Building a superpotential for the Deutsch potential, one function at a time

In the continuum in three dimensions, H = −½∇² + V(r) in atomic units, with V(r) = −(1 − e^(−r))/r. Bound the lowest level E with ℓ = 0 and with ℓ = 1 by factorizing H. Errors are relative to the binding energy.

Bounds are rounded outwards (lower ones down, upper ones up). Errors come from the printed numbers, unless stated otherwise.

For ℓ = 0 and any φ(r), let A = d/dr − 1/r + φ. On reduced radial functions H = ½A†A + L, where L = V + ½(φ′ + 2φ/r − φ²), so E ≥ inf L (Barta), as A†A ≥ 0. If the solution of Au = 0 has a finite norm and energy, it gives the upper bound ⟨L⟩. Maximizing inf L is a convex problem. Of 27 candidate terms, each step adds the one that does best and can be rounded and proved in interval arithmetic, with near ties going to the shorter formula. A few of the others, picked by rank, are compared with it, using unrounded and uncertified optima. The tables give each step's bounds, L at a few radii, and the time to round and prove the lower bound. Errors are measured from the middle of the node count's interval.

1. Alone, r/√(0.25 + r²) leaves an error of 18%. Using a constant instead would make it 1.2 times as large, and using r/(4 + r²) instead would make it 1.2 times as large. With φ = 0.5r/√(0.25 + r²), L = −1/r + 0.75/√(0.25 + r²) − 0.125r²/(0.25 + r²) − 0.25r²/(0.25 + r²)^(3/2) + e^(−r)/r ≥ −0.303, tightest at r ≈ 1.8. Here u = r exp(−0.5√(0.25 + r²)).
2. Adding r e^(−0.2r) removes 91% of the error. That gain would be 97% as large with r/√(4 + r²), under 1% with 1/√r and under 1% with a constant. With φ = 0.17r/√(0.25 + r²) + 0.233r e^(−0.2r), L = −1/r + 0.3495e^(−0.2r) − 0.0233r e^(−0.2r) + 0.255/√(0.25 + r²) − 0.0271445r²e^(−0.4r) − 0.03961r²e^(−0.2r)/√(0.25 + r²) − 0.01445r²/(0.25 + r²) − 0.085r²/(0.25 + r²)^(3/2) + e^(−r)/r ≥ −0.2606, tightest at r ≈ 1.4 and 4.0. Here u = r exp(−0.17√(0.25 + r²) + 5.825e^(−0.2r) + 1.165r e^(−0.2r)).
3. Adding r/(25 + r²) removes 60% of the error. That gain would be 89% as large with r/√(4 + r²), under 1% with 1/√r and under 1% with a constant. With φ = 0.055r/√(0.25 + r²) + 0.64r e^(−0.2r) − 6.37r/(25 + r²), φ′ = 0.11/(1 + 4r²)^(3/2) + 0.128(5 − r)e^(−0.2r) + 6.37(5 + r)(r − 5)/(25 + r²)² and L ≥ −0.258, tightest at r ≈ 1.7 and 4.1.

A validated node count gives −0.256232 < E < −0.256231.
step | lower | error | upper | error | L(0.4) | L(1.4) | L(2.5) | L(4.2) | L(8) | time
1 | −0.303 | 18% | −0.2522 | 1.6% | 0.146 | −0.294 | −0.287 | −0.239 | −0.187 | 20 ms
2 | −0.2606 | 1.7% | −0.25598 | 0.098% | −0.1822 | −0.2605 | −0.2578 | −0.2602 | −0.2198 | 40 ms
3 | −0.258 | 0.69% | −0.007 | 97% | −0.2421 | −0.2577 | −0.2574 | −0.2580 | −0.2167 | 70 ms

Refitting without one term multiplies the final unrounded error by 2.8 (r/√(0.25 + r²)), 3.4 (r e^(−0.2r)) and 2.5 (r/(25 + r²)). At step 2 the dual optimum (uncertified), the lowest-energy distribution that these terms can't rule out, puts probabilities 0.468 and 0.532 at r ≈ 1.32 and 4.04. Its ⟨r⟩ ≈ 2.77 and ⟨V⟩ ≈ −0.389 compare with the true 2.75 and −0.386.

For ℓ = 1, L = V + ½(φ′ + 4φ/r − φ²).

1. Alone, a constant leaves an error of 7.0%. Using 1/(20 + r) instead would make it 2.2 times as large, and using e^(−0.05r) instead would make it 2.5 times as large. With φ = 0.46, L = −0.08/r − 0.1058 + e^(−r)/r ≥ −0.1213, tightest at r ≈ 4.2. Here u = r² exp(−0.46r).
2. Adding r/√(4 + r²) removes 91% of the error. That gain would be 98% as large with e^(−0.5r). With φ = 0.048 + 0.422r/√(4 + r²), L = −0.904/r − 0.001152 + 1.055/√(4 + r²) − 0.020256r/√(4 + r²) − 0.089042r²/(4 + r²) − 0.211r²/(4 + r²)^(3/2) + e^(−r)/r ≥ −0.11405, tightest at r ≈ 5.1. Here u = r² exp(−0.048r − 0.422√(4 + r²)).
3. Adding e^(−0.5r) removes 87% of the error. That gain would be 85% as large with r/(100 + r²). With φ = 0.18 + 0.2863r/√(4 + r²) − 0.1098e^(−0.5r), L = −0.64/r − 0.0162 + 0.71575/√(4 + r²) − 0.051534r/√(4 + r²) − 0.2196e^(−0.5r)/r + 0.047214e^(−0.5r) − 0.040983845r²/(4 + r²) + 0.03143574r e^(−0.5r)/√(4 + r²) − 0.14315r²/(4 + r²)^(3/2) + e^(−r)/r − 0.00602802e^(−r) ≥ −0.113433, tightest at r ≈ 3.1 and 6.3.

A validated node count gives −0.113340518 < E < −0.113340516.
step | lower | error | upper | error | L(1) | L(3.3) | L(5.3) | L(8.1) | L(10) | time
1 | −0.1213 | 7.0% | −0.1120 | 1.2% | 0.1821 | −0.1189 | −0.1200 | −0.1156 | −0.1138 | 6 ms
2 | −0.11405 | 0.63% | −0.1133351 | 0.0048% | −0.11120 | −0.11295 | −0.11404 | −0.11370 | −0.11347 | 40 ms
3 | −0.113433 | 0.082% | −0.11334003 | 0.00043% | −0.11052 | −0.113425 | −0.113417 | −0.113339 | −0.113071 | 60 ms

At step 3 the dual optimum (uncertified), the lowest-energy distribution that these terms can't rule out, puts probabilities 0.043, 0.212 and 0.745 at r ≈ 1.56, 3.19 and 6.11. Its ⟨r⟩ ≈ 5.30 and ⟨V⟩ ≈ −0.207 compare with the true 5.66 and −0.207.

These factorizations alone put the excitation energy between 0.1425 and 0.1447.